Cutting an acyclic C₁₁H₁₃ radical into fragments: lower bounds in the Hubbard model

The molecule is C₁₁H₁₃, with the SMILES [CH2]C=C(C=CC=C)C=CC=C. Its 11 carbons, numbered in that order, have one π orbital each, and the 10 bonds are 1–2–…–7, 8–9–10–11 and 3–8. The Hamiltonian is H = −t Σ hᵢⱼ + U Σ nᵢ↑nᵢ↓, where hᵢⱼ = Σσ (c†ᵢσ cⱼσ + h.c.) hops along a bond. Here t = 1 and U = 2, so energies are in units of t.

We bound E₀, the lowest energy of this finite lattice model with 11 π electrons, using interacting pieces of at most five atoms.

Bounds are rounded outwards (lower ones down, upper ones up), unless marked “about”. Gaps and percentages come from the printed numbers.

From above, the best determinant found gives −7.876 and a Lanczos vector of spin 1/2 over 213,444 determinants gives E₀ ≤ −8.629, with a hopping energy of −12.2. For a lower bound, put xᵢ = nᵢ − 1 and qᵢ = xᵢ²/2. Since Σxᵢ = 0, the on-site terms equal 2Σqᵢ. If H is cut into pieces, E₀ is at least the sum of their lowest eigenvalues, each taken over all electron numbers N and spins S (Anderson's bound).

Start with the stars (an atom and its neighbours). A piece that lies inside a larger one is dropped. Each term is shared equally among those of the eight pieces that contain it. Like pieces share a row.

piece | how many | N, S | energy ≥
−h₁₂ − (1/2)h₂₃ + 2q₁ + q₂ + (1/2)q₃ | 1 | 3, 1/2 | −1.5875
−(1/2)(h₂₃ + h₃₄ + h₃₈) + q₂ + (1/2)q₃ + (2/3)(q₄ + q₈) | 1 | 4, 1 | −1.3364
−(1/2)(h₃₄ + h₄₅) + (1/2)q₃ + (2/3)(q₄ + q₅) | 2 | 3, 1/2 | −1.0743
−(1/2)(h₄₅ + h₅₆) + (2/3)(q₄ + q₅) + q₆ | 2 | 3, 1/2 | −1.0108
−(1/2)h₅₆ − h₆₇ + (2/3)q₅ + q₆ + 2q₇ | 2 | 3, 1/2 | −1.5767

So E₀ ≥ −1.5875 − 1.3364 − 2×1.0743 − 2×1.0108 − 2×1.5767 = −10.2475. The pieces' ground states disagree: ⟨h₅₆⟩ is 0.81 in {5, 6, 7} but 1.25 in {4, 5, 6} (the symmetry-averaged trial state has 0.96), and ⟨q₃⟩ is 0.068 in {1, 2, 3} but 0.213 in {2, 3, 4, 8} (the trial state has 0.184). Moving a little of a term to the piece where it contributes the higher energy raises the sum.

The next table tunes the shares, then adds a free-electron piece that spans the whole graph (its minimum is −Σ|one-electron levels|), and then lets overlapping pieces trade terms Sᵢ·Sⱼ, xᵢxⱼ and longer hops that cancel in the sum.

pieces | how many | atoms in each | equal | tuned | free piece | trades | gap/hopping energy | seconds
bonds | 10 | 2 | −15.284 | −15.243 | −11.382 | −11.382 | 23% | 0.6
stars | 8 | 3–4 | −10.248 | −9.524 | −9.513 | −9.500 | 7.1% | 0.8
connected triples | 10 | 3 | −10.684 | −9.862 | −9.681 | −9.632 | 8.2% | 0.9
connected sets of four | 11 | 4 | −10.862 | −9.399 | −9.385 | −9.116 | 4.0% | 2.6
bonds with all their neighbours | 7 | 4–5 | −10.506 | −9.362 | −9.345 | −9.030 | 3.3% | 2.4

For the bonds with all their neighbours, the three steps remove 61%, 1% and 17% of the equal shares' gap. Without the free piece, the tuned bonds do worse than simply dropping U, which gives about −13.12.

Here is a whole certificate on the bonds with all their neighbours, with the shares from the column “trades” rounded. Copies are images under the symmetry (4↔8, 5↔9, 6↔10, 7↔11). A piece's slack is its mean in the symmetry-averaged trial state less its bound.

piece | copies | N, S | energy ≥ | slack
−0.91h₁₂ − 0.05(h₁₄ + h₁₈) − 0.67h₂₃ − 0.13(h₃₄ + h₃₈) + 2q₁ + 1.98q₂ + 0.8q₃ + 0.07(q₄ + q₈) − 0.04x₂x₃ + 0.01(x₂x₄ + x₂x₈ + x₃x₄ + x₃x₈) − 0.08x₄x₈ − 0.02S₂·S₃ − 0.03(S₂·S₄ + S₂·S₈) − 0.11(S₃·S₄ + S₃·S₈) + 0.02S₄·S₈ | 1 | 4, 0 or 6, 0 | −1.483 | 0.049
−0.13h₂₃ − 0.05h₂₅ − 0.28h₃₄ − 0.15h₃₈ − 0.22h₄₅ − 0.06h₅₈ + 0.01q₂ + 0.65q₃ + 0.76q₄ − 0.07q₅ + 0.02q₈ + 0.02x₂x₃ − 0.01(x₂x₈ + x₃x₅) + 0.13x₃x₄ − 0.12x₄x₅ + 0.04x₄x₈ + 0.01(S₂·S₃ + S₂·S₈ + S₃·S₈) + 0.02S₂·S₄ + 0.11S₃·S₄ − 0.03S₄·S₅ − 0.01S₄·S₈ | 2 | 5, 1/2 | −0.632 | 0.047
−0.33h₃₄ − 0.09h₃₆ − 0.37h₄₅ − 0.27h₅₆ − 0.05q₃ + 1.08q₄ + 0.96q₅ − 0.03q₆ − 0.14x₃x₄ + 0.01x₃x₅ + 0.42x₄x₅ + 0.07x₄x₆ − 0.06x₅x₆ − 0.01S₃·S₄ + 0.36S₄·S₅ − 0.03S₄·S₆ − 0.12S₅·S₆ | 2 | 4, 0 | −0.932 | 0.050
−0.32h₄₅ − 0.09h₄₇ − 0.71h₅₆ − 0.94h₆₇ + 0.07q₄ + 1.11q₅ + 2.03q₆ + 2q₇ − 0.3x₄x₅ − 0.07x₄x₆ + 0.06x₅x₆ − 0.33S₄·S₅ + 0.03S₄·S₆ + 0.12S₅·S₆ | 2 | 4, 1 | −1.607 | 0.033
−0.09(h₁₂ + h₄₅ + h₈₉) + 0.05(h₁₄ + h₁₈ + h₂₅ + h₂₉) − 0.07h₂₃ − 0.11(h₃₄ + h₃₈) + 0.09(h₃₆ + h₃,₁₀ + h₄₇ + h₈,₁₁) + 0.06(h₄₉ + h₅₈) − 0.02(h₅₆ + h₉,₁₀) − 0.06(h₆₇ + h₁₀,₁₁) | 1 | free | −1.241 | 0.129

So E₀ ≥ −1.483 − 2×0.632 − 2×0.932 − 2×1.607 − 1.241 = −9.066. The slacks of all copies add up to 0.438, which is this certificate's gap up to rounding, and 29% of that lies in the free piece. The best entry in the table of all the cuts gives −9.030 ≤ E₀ ≤ −8.629.